Ground-state bootstrap of three coupled Kerr oscillators with one- and two-photon driving

Bosonic modes a, b and c have, with no cut-off on the number of quanta,
  H = a†²a² − a†a + 2b†²b² + b†b + (b†² + b²) + 2c†²c² − (c† + c) − 0.5a†b†ab − 0.5(b†c + c†b) + 0.5(a†²c² + c†²a²).
Bound its lowest eigenvalue E₀ on both sides.

Bounds, including derived ones, are rounded outwards (lower ones down, upper ones up). Widths, growth factors and percentages come from the printed numbers.

Means are taken in a ground state, averaged over a → −a and complex conjugation, so they are real. The equations of motion are
  [a, H] = 2a†a² + a†c² − 0.5b†ab − a
  [b, H] = −0.5a†ab + 4b†b² + 2b† + b − 0.5c
  [c, H] = c†a² + 4c†c² − 0.5b − 1
Stationarity, ⟨[O, H]⟩ = 0, gives
  O = b: −0.5⟨a†ab⟩ + 4⟨b†b²⟩ + 3⟨b⟩ − 0.5⟨c⟩ = 0
  O = c: ⟨c†a²⟩ + 4⟨c†c²⟩ − 0.5⟨b⟩ − 1 = 0
  O = a²: 4⟨a†a³⟩ − ⟨b†a²b⟩ + 2⟨a†ac²⟩ + ⟨c²⟩ = 0
  O = b²: −⟨a†ab²⟩ + 8⟨b†b³⟩ + 6⟨b²⟩ + 4⟨b†b⟩ − ⟨bc⟩ + 2 = 0
  O = c²: 2⟨c†a²c⟩ + 8⟨c†c³⟩ + ⟨a²⟩ − ⟨bc⟩ + 4⟨c²⟩ − 2⟨c⟩ = 0
No operator lowers the ground energy, so ⟨O†[H, O]⟩ ≥ 0:
  O = a: −2⟨a†²a²⟩ − ⟨c†²a²⟩ + 0.5⟨a†b†ab⟩ + ⟨a†a⟩ ≥ 0
  O = a†: 2⟨a†²a²⟩ + ⟨c†²a²⟩ − 0.5⟨a†b†ab⟩ + 3⟨a†a⟩ − 0.5⟨b†b⟩ − 1 ≥ 0
  O = b: 0.5⟨a†b†ab⟩ − 4⟨b†²b²⟩ − 2⟨b²⟩ − ⟨b†b⟩ + 0.5⟨c†b⟩ ≥ 0
  O = b†: −0.5⟨a†b†ab⟩ + 4⟨b†²b²⟩ − 0.5⟨a†a⟩ + 2⟨b²⟩ + 9⟨b†b⟩ − 0.5⟨c†b⟩ + 1 ≥ 0
  O = a†a: −2⟨c†²a²⟩ ≥ 0
  O = a†b: 2.5⟨a†²b†a²b⟩ + ⟨b†c†²a²b⟩ − 4.5⟨a†b†²ab²⟩ − 2⟨a†ab²⟩ + 3⟨a†b†ab⟩ + 0.5⟨a†c†ab⟩ − 4.5⟨b†²b²⟩ − 2⟨b²⟩ − 2⟨b†b⟩ + 0.5⟨c†b⟩ ≥ 0

With squares only, the optimum has ⟨(a†a − 1)(a†a − 2)⟩ = −0.20, which no whole number of quanta allows. Imposing the sign of such products, near the mean numbers that diagonalization gives for the Kerr modes and their total, closes 37% of its distance from the best upper bound found below.

By themselves, squares O†O with O above degree 2 add nothing, since their leading terms can't cancel. They count in the rows that impose both ⟨O†O⟩ ≥ 0 and ⟨O†[H, O]⟩ ≥ 0, which do not use the products. The table has the least and greatest ⟨H⟩ that the constraints allow, for all O up to a degree, from exactly checked semidefinite duals. The width between them is relative to 1.01, the best upper bound's gain over the best coherent state, whose energy is about −1.829.

constraints | free moments | lower | upper | width | seconds
squares only | 64 | −2.994 | none | — | 0.1
squares and such products | 64 | −2.935 | none | — | 0.2
both, degree 2 | 115 | −2.992 | −1.239 | 1.7 | 0.6
both, degree 3 | 434 | −2.863 | −2.231 | 0.63 | 37

A trial state with 18 oscillator states a mode gives E₀ ≤ −2.835. With constraints left out at degree 3, each bound's distance from the opposite end of the best interval, [−2.863, −2.835], grows by the factor in brackets:

restriction | lower | upper
O above degree 2 only annihilates | −2.989 (×5.5) | −1.503 (×2.2)
O above degree 2 has at most one creation operator | −2.892 (×2.0) | −1.729 (×1.8)
no O above degree 2 mixes modes | −2.992 (×5.6) | −1.239 (×2.6)
⟨O†[H, O]⟩ ≥ 0 only to degree 2, stationarity kept | −2.863 (×1.0) | −1.753 (×1.8)
⟨O†O⟩ only to degree 2 | −2.983 (×5.3) | −1.783 (×1.7)

With ⟨H⟩ at most the trial state's energy, the constraints bound other means, beside uncertified values.

mean of | certified at degree 3 | an optimum with squares only
a†a | [1.02, 1.38] | 1.38
b†b | [0.34, 0.48] | 0.52
c†c | [0.737, 0.778] | 0.85
a†²a² | [0.08, 0.58] | 0.56
a†² + a² | [−0.67, −0.32] | −0.40
a†b†ab | [0.35, 0.65] | 0.76

The best coherent state, rounded to a = 0.3 + 0.9i, b = 0.1 − 0.6i and c = 0.7 − 0.2i, gives E₀ ≤ −1.816. On the Fock states |1, 0, 0⟩, |1, 0, 1⟩, |1, 0, 2⟩, |1, 1, 0⟩, |1, 1, 1⟩,
  H = [−1, −1, 0, 0, 0; −1, −1, −√2, −0.5, 0; 0, −√2, 3, 0, −0.5√2; 0, −0.5, 0, −0.5, −1; 0, 0, −0.5√2, −1, −0.5],
and the vector (0.72, 1, 0.31, 0.45, 0.36) gives E₀ ≤ −2.38. The ratio ⟨a†²a²⟩/⟨a†a⟩² is in [0.04, 0.56], so the number distribution is narrower than Poisson's.